Ising model on the square lattice, with J₁, W₁, W₂ and h

The infinite square lattice consists of the integer points (x, y), with metric R² = x² + y². Each site has a spin σ = ±1, and H = Σ J σᵢσⱼ + Σ W σᵢσⱼσₖ − Σ h σᵢ, counting each pair once, with couplings labelled by symmetry class. W₁ acts on every image of the right triangle (0,0), (1,0), (0,1) (4 per site). W₂ acts on every image of the straight row (0,0), (1,0), (2,0) (2 per site).

class | R² | example | pairs per site
1 | 1 | (0,0) to (1,0) | 2

Bound the ground-state energy per site, E₀, for (J₁, W₁, W₂, h) = (6, 2, 2, 5), (4, 1, −1, 11), (3, −1, −1, 1), (2, 1, 1, 24) and (4, 2, 1, 29).

With spatial averages M = ⟨σ⟩, C = ⟨σᵢσⱼ⟩ and T = ⟨σᵢσⱼσₖ⟩, the energy per site is E = 2J₁C₁ + 4W₁T₁ + 2W₂T₂ − hM. An inequality that holds in every state of a small cluster can be averaged over all the cluster's symmetry images. That makes it a linear constraint on these moments in any configuration, periodic or not. Below, a, b, c, … are the values on a cluster's sites, in order, and brackets give the classes of their pairs. Each step adds a constraint that the last optimum violates, and minimizes E again. The steps were picked from a wider search, with the final certificate known.

For (6, 2, 2, 5), E = −5M + 12C₁ + 8T₁ + 4T₂. Term by term, E ≥ −29 at the moments (M, C₁, T₁, T₂) = (1, −1, −1, −1).
On the pair a (0,0), b (1,0) [in class 1], L₁ = ⟨(1−a)(1−b)⟩ = 1 − 2M + C₁ ≥ 0. It was −2 at the last optimum; now linear programming gives E ≥ −24 at (0, −1, −1, −1).
On the right triangle a (0,0), b (1,0), c (0,1), add these lines, whose means follow the arrows:
  b + c → 2M
  ab + ac → 2C₁
  2abc → 2T₁
Over 2³ states the least sum is −2, so L₂ = 1 + M + C₁ + T₁ ≥ 0. It was −1; now E ≥ −53/3 at (1/3, −1/3, −1, −1).
On the square a (0,0), b (1,0), c (0,1), d (1,1), add:
  ab + ac + bd + cd → 4C₁
  2(abc + abd + acd + bcd) → 8T₁
Over 2⁴ states the least sum is −4, so L₃ = 1 + C₁ + 2T₁ ≥ 0. It was −4/3; now E ≥ −16 at (0, −1, 0, −1).
On (0,0), (1,0), (2,0), add:
  a + c → 2M
  ab + bc → 2C₁
  2abc → 2T₂
Over 2³ states the least sum is −2, so L₄ = 1 + M + C₁ + T₂ ≥ 0. It was −1; now E ≥ −37/3 at (1/3, −1/3, −1/3, −1).
The certificate is E + 37/3 = (13/3)L₁ + 4L₃ + (11/3)L₄ + (1/3)(1 + T₂), in which no term is negative. From above, a search of periodic cells suggests σ = −1 only where x − y ≡ 0 mod 3 (3-site cell). Per cell 4 of 6 pairs are antiparallel, which matches the optimum, so E₀ = −37/3.
Relative to the ordering energy (a uniformly random configuration’s energy minus this one’s), 37/3, the gap went 135%, 95%, 43%, 30%, 0, and dropping one constraint reopens it to 70% (L₁), 43% (L₃) or 30% (L₄). For general couplings the multipliers are (2J₁ − 2W₁ + h)/3 on L₁, 2W₁ on L₃, (4J₁ − 4W₁ − h)/3 on L₄ and (4W₁ + 6W₂ + h − 4J₁)/3 on (1 + T₂). Varying h alone, the proof holds for 4 ≤ h ≤ 16. Below 4 the structure is beaten by σ = −1 only where x + y ≡ 0 mod 2 (2-site √2×√2 cell), with moments (0, −1, 0, 0).

For (4, 1, −1, 11), E = −11M + 8C₁ + 4T₁ − 2T₂. With L₁ to L₄, E ≥ −10 at (0, −1, 0, 1).
On the sites of L₄, add:
  −(a + c) → −2M
  ab + bc → 2C₁
  −2abc → −2T₂
Over 2³ states the least sum is −2, so L₅ = 1 − M + C₁ − T₂ ≥ 0. It was −1; now E ≥ −9 at (1, 1, −1, 1).
On the sites of L₂, add:
  −(b + c) → −2M
  −(ab + ac) → −2C₁
  2abc → 2T₁
Over 2³ states the least sum is −2, so L₆ = 1 − M − C₁ + T₁ ≥ 0. It was −2; now E ≥ −17/2 at (1/2, 0, −1/2, 1/2).
The certificate is E + 17/2 = (35/8)L₁ + (15/8)L₃ + 2L₅ + (1/4)L₆. Take σ = −1 only at (0,0), with periods (2,0), (0,2) (4-site 2×2 cell). Per cell 4 of 8 pairs are antiparallel, which matches the optimum, so E₀ = −17/2.
Relative to the ordering energy, 17/2, the gap went 18%, 5.9%, 0, and dropping one constraint reopens it to 100% (L₁), 29% (L₃), 18% (L₅) or 5.9% (L₆). For general couplings the multipliers are (4J₁ − 4W₁ + 10W₂ + 3h)/8 on L₁, (4J₁ + 12W₁ + 2W₂ − h)/8 on L₃, −2W₂ on L₅ and (4W₁ + h − 4J₁ − 2W₂)/4 on L₆. Varying W₁ alone, the proof holds for 3/4 ≤ W₁ ≤ 39/4. Below 3/4 the structure is beaten by σ = −1 only where x + y ≡ 0 mod 2 (2-site √2×√2 cell), with moments (0, −1, 0, 0).

For (3, −1, −1, 1), E = −M + 6C₁ − 4T₁ − 2T₂. With L₁ to L₆, E ≥ −11 at (−1, −1, 1, 1).
On the sites of L₁, L₇ = ⟨(1+a)(1+b)⟩ = 1 + 2M + C₁ ≥ 0. It was −2; now E ≥ −10 at (0, −1, 1, 0).
On the sites of L₂, add:
  −(b + c) → −2M
  ab + ac → 2C₁
  −2abc → −2T₁
Over 2³ states the least sum is −2, so L₈ = 1 − M + C₁ − T₁ ≥ 0. It was −1; now E ≥ −23/3 at (−1/3, −1/3, 1, 1).
On the sites of L₃, add:
  ab + ac + bd + cd → 4C₁
  −2(abc + abd + acd + bcd) → −8T₁
Over 2⁴ states the least sum is −4, so L₉ = 1 + C₁ − 2T₁ ≥ 0. It was −4/3; now E ≥ −6 at (0, −1, 0, 0).
The certificate is E + 6 = 2L₅ + (1/2)L₇ + 2L₉ + (3/2)(1 + C₁). Take σ = −1 only where x + y ≡ 0 mod 2 (2-site √2×√2 cell). Per cell 4 of 4 pairs are antiparallel, which matches the optimum, so E₀ = −6.
Relative to the ordering energy, 6, the gap went 83%, 67%, 28%, 0, and dropping one constraint reopens it to 33% (L₅) or 28% (L₉). Dropping just L₇ costs nothing. As T₂ = −L₅ − (1/2)L₇ + (3/2)(1 + C₁), any configuration within ε of E₀ has −ε ≤ T₂ ≤ ε.

For (2, 1, 1, 24), E = −24M + 4C₁ + 4T₁ + 2T₂. With L₁ to L₉, E ≥ −18 at (1, 1, 1, −1).
On the sites of L₄, add:
  −(a + c) → −2M
  −(ab + bc) → −2C₁
  2abc → 2T₂
Over 2³ states the least sum is −2, so L₁₀ = 1 − M − C₁ + T₂ ≥ 0. It was −2; now E ≥ −15 at (1/2, 0, −1/2, −1/2).
On the centred square a (0,−1), b (−1,0), c (0,0), d (1,0), e (0,1), add:
  −(a + b + d + e) − 4c → −8M
  −(ac + bc + cd + ce) → −4C₁
  2(abc + acd + bce + cde) → 8T₁
  2(ace + bcd) → 4T₂
Over 2⁵ states the least sum is −8, so L₁₁ = 2 − 2M − C₁ + 2T₁ + T₂ ≥ 0. It was −1/2; now E ≥ −74/5 at (3/5, 1/5, −1/5, −1/5).
The certificate is E + 74/5 = (46/5)L₁ + (16/5)L₆ + (8/5)L₁₀ + (2/5)L₁₁. Take σ = −1 only where 2x − y ≡ 0 mod 5 (5-site √5×√5 cell). Per cell 4 of 10 pairs are antiparallel, which matches the optimum, so E₀ = −74/5.
Relative to the ordering energy, 74/5, the gap went 22%, 1.4%, 0, and dropping one constraint reopens it to 62% (L₁), 22% (L₆), 22% (L₁₀) or 1.4% (L₁₁). The simpler choice of σ = +1 everywhere has moments (1, 1, 1, 1), so the certificate's nonzero term is L₁₁ = 2, and it lies (2/5)·2 = 4/5 above the lower bound.

For (4, 2, 1, 29), E = −29M + 8C₁ + 8T₁ + 2T₂. With L₁ to L₁₁, E ≥ −37/2 at (1/2, 0, −1/2, 0).
The certificate is E + 37/2 = (91/8)L₁ + (7/8)L₃ + (9/4)L₆ + 2L₁₁. Take σ = −1 only where 2x + y ≡ 0 mod 4 (4-site cell). Per cell 4 of 8 pairs are antiparallel, which matches the optimum, so E₀ = −37/2.
Relative to the ordering energy, 37/2, dropping one constraint reopens the gap to 63% (L₁), 6.3% (L₃), 4.9% (L₆) or 5.4% (L₁₁). As T₂ = −(1/4)L₁ − (1/4)L₃ − (3/2)L₆ + L₁₁, any configuration within ε of E₀ has −(2/3)ε ≤ T₂ ≤ (1/2)ε.

The searches whose results were kept took 0.6 s.